The second light-hole miniband of a GaAs/AlGaAs superlattice with eight layers in 21 nm

At zero in-plane momentum, a light hole's envelope u(z) has H = −(d/dz) p (d/dz) + V, with p = (38.1/m) meV nm² for a relative mass m. These model layers repeat without end:

layer | material | d (nm) | V (meV) | m
1 | Al0.4Ga0.6As | 1 | 200 | 0.13
2 | GaAs | 5 | 0 | 0.09
3 | Al0.1Ga0.9As | 1.5 | 50 | 0.1
4 | Al0.4Ga0.6As | 2 | 200 | 0.13
5 | Al0.1Ga0.9As | 3 | 50 | 0.1
6 | Al0.3Ga0.7As | 2.5 | 150 | 0.12
7 | GaAs | 3.5 | 0 | 0.09
8 | Al0.1Ga0.9As | 2.5 | 50 | 0.1

Enclose miniband 2 for all Bloch vectors, in meV.

All bounds are rounded outwards (lower ones down, upper ones up). Widths, gaps and percentages come from the printed bounds.

A free (Neumann) cut lets u jump, so it can only lower the levels. A hard (Dirichlet) one forces u = 0, and can only raise them. Neither leaves any dependence on the Bloch vector. Cutting all eight interfaces leaves boxes with levels V + p(jπ/d)², from j = 0 if free and j = 1 if hard. Here p ≈ 293.08, 423.33, 381.0, 293.08, 381.0, 317.5, 423.33, 381.0 and pπ²/d² ≈ 2893, 167.1, 1671, 723.1, 417.8, 501.4, 341.1, 601.7. Rounded outwards, the free levels start 0, 0, 50 and the hard ones 168, 342, 468.

Cutting through the middles of layers 1, 4 and 6 leaves three wells.

between layers | lowest free levels ≥ | lowest hard levels ≤
1 and 4 | 31.5, 142.2 | 65.9, 257.9
4 and 6 | 96.3 | 180.5
6 and 1 | 43.5, 150.2 | 76.3, 283.5

Sorted, these put miniband 2 in [43.5, 76.3] and miniband 3 above 96.3, which proves a gap between them.

Each level is certified by a count. A layer's solution with end values u and w gives ⟨H − E⟩ = a(u² + w²) − 2buw, where q = √(|E − V|/p), a = pq cot qd and b = pq/sin qd (hyperbolic if E < V). Adding these forms gives an exact Schur complement, a cyclic matrix in which neighbouring interfaces couple by −b (the last by +b if u is antiperiodic). So the levels below E number Σ ⌊qd/π⌋, over layers with E > V, plus that matrix's negative pivots (Wittrick–Williams).

By Floquet theory the bottom of miniband 2 is the second antiperiodic level. At E = 60.6, with p and q unrounded in the later columns:

layer | E − V | q | qd | a | b
1 | −139.4 | 0.6897 | 0.690 | 338.13 | 271.07
2 | 60.6 | 0.3784 | 1.892 | −53.25 | 168.79
3 | 10.6 | 0.1668 | 0.250 | 248.68 | 256.67
4 | −139.4 | 0.6897 | 1.379 | 229.48 | 108.65
5 | 10.6 | 0.1668 | 0.500 | 116.22 | 132.46
6 | −89.4 | 0.5306 | 1.327 | 194.01 | 96.20
7 | 60.6 | 0.3784 | 1.324 | 40.31 | 165.16
8 | 10.6 | 0.1668 | 0.417 | 143.46 | 156.91

From the interface before layer 1, the diagonal is 481.59, 284.88, 195.43, 478.16, 345.70, 310.23, 234.32, 183.77 and the corner entry 156.91. These rounded entries have pivots 482, 132, −19.9, 3787, 343, 259, 199, 0.64, of the same signs as the exact ones, so the count is 0 + 1 = 1 and the bottom is above 60.6.

The top of miniband 2 is the second periodic level. At E = 63.1:

layer | E − V | q | qd | a | b
1 | −136.9 | 0.6835 | 0.683 | 337.35 | 271.45
2 | 63.1 | 0.3861 | 1.930 | −61.44 | 174.61
3 | 13.1 | 0.1854 | 0.278 | 247.42 | 257.30
4 | −136.9 | 0.6835 | 1.367 | 228.14 | 109.21
5 | 13.1 | 0.1854 | 0.556 | 113.62 | 133.79
6 | −86.9 | 0.5232 | 1.308 | 192.31 | 96.91
7 | 63.1 | 0.3861 | 1.351 | 36.47 | 167.46
8 | 13.1 | 0.1854 | 0.464 | 141.32 | 158.00

From the interface before layer 1, the diagonal is 478.67, 275.91, 185.98, 475.56, 341.76, 305.93, 228.78, 177.79 and the corner entry −158.00. These rounded entries have pivots 479, 122, −64.0, 1510, 334, 252, 192, −0.79, of the same signs as the exact ones, so the count is 0 + 2 = 2 and the top is below 63.1.

Bisecting on the same count gives the levels for each choice of cut:

cut at | bottom ≥ | top ≤ | excess over the last row's width | time
every interface | 0 | 342 | 1.5×10⁴% | –
every barrier | 43.5 | 76.3 | 1302% | 0.4 s
middle of layer 1 only | 49.5 | 63.3 | 490% | 0.1 s on average
middle of layer 2 only | 41.8 | 116.3 | 3084% | –
middle of layer 3 only | 57.8 | 77.8 | 755% | –
middle of layer 4 only | 60.34 | 63.90 | 52% | –
middle of layer 5 only | 60.20 | 63.44 | 38% | –
middle of layer 6 only | 56.1 | 71.6 | 562% | –
middle of layer 7 only | 57.8 | 119.0 | 2515% | –
middle of layer 8 only | 41.4 | 84.6 | 1746% | –
no cut | 60.67 | 63.01 | – | 0.1 s

The free cut in layer 1 loses about 11 at the bottom. Adding γu² just after it and subtracting γu² just before it changes nothing in the uncut crystal, but makes the bound 60.06 at γ = −780, 60.67 at γ = −1600 and 60.25 at γ = −3100 meV nm. These γ are chosen from the uncut crystal's edge state, as about half, once and twice its p(du/dz)/u ≈ −1565 there.

With no cut, the bottom is also at most 60.68 and the top at least 63.00, so the width lies in [2.32, 2.34]. Miniband 1 ends in [41.28, 41.29], so the gap below lies in [19.38, 19.40]. Miniband 3 starts in [118.95, 118.96], so the gap above lies in [55.94, 55.96].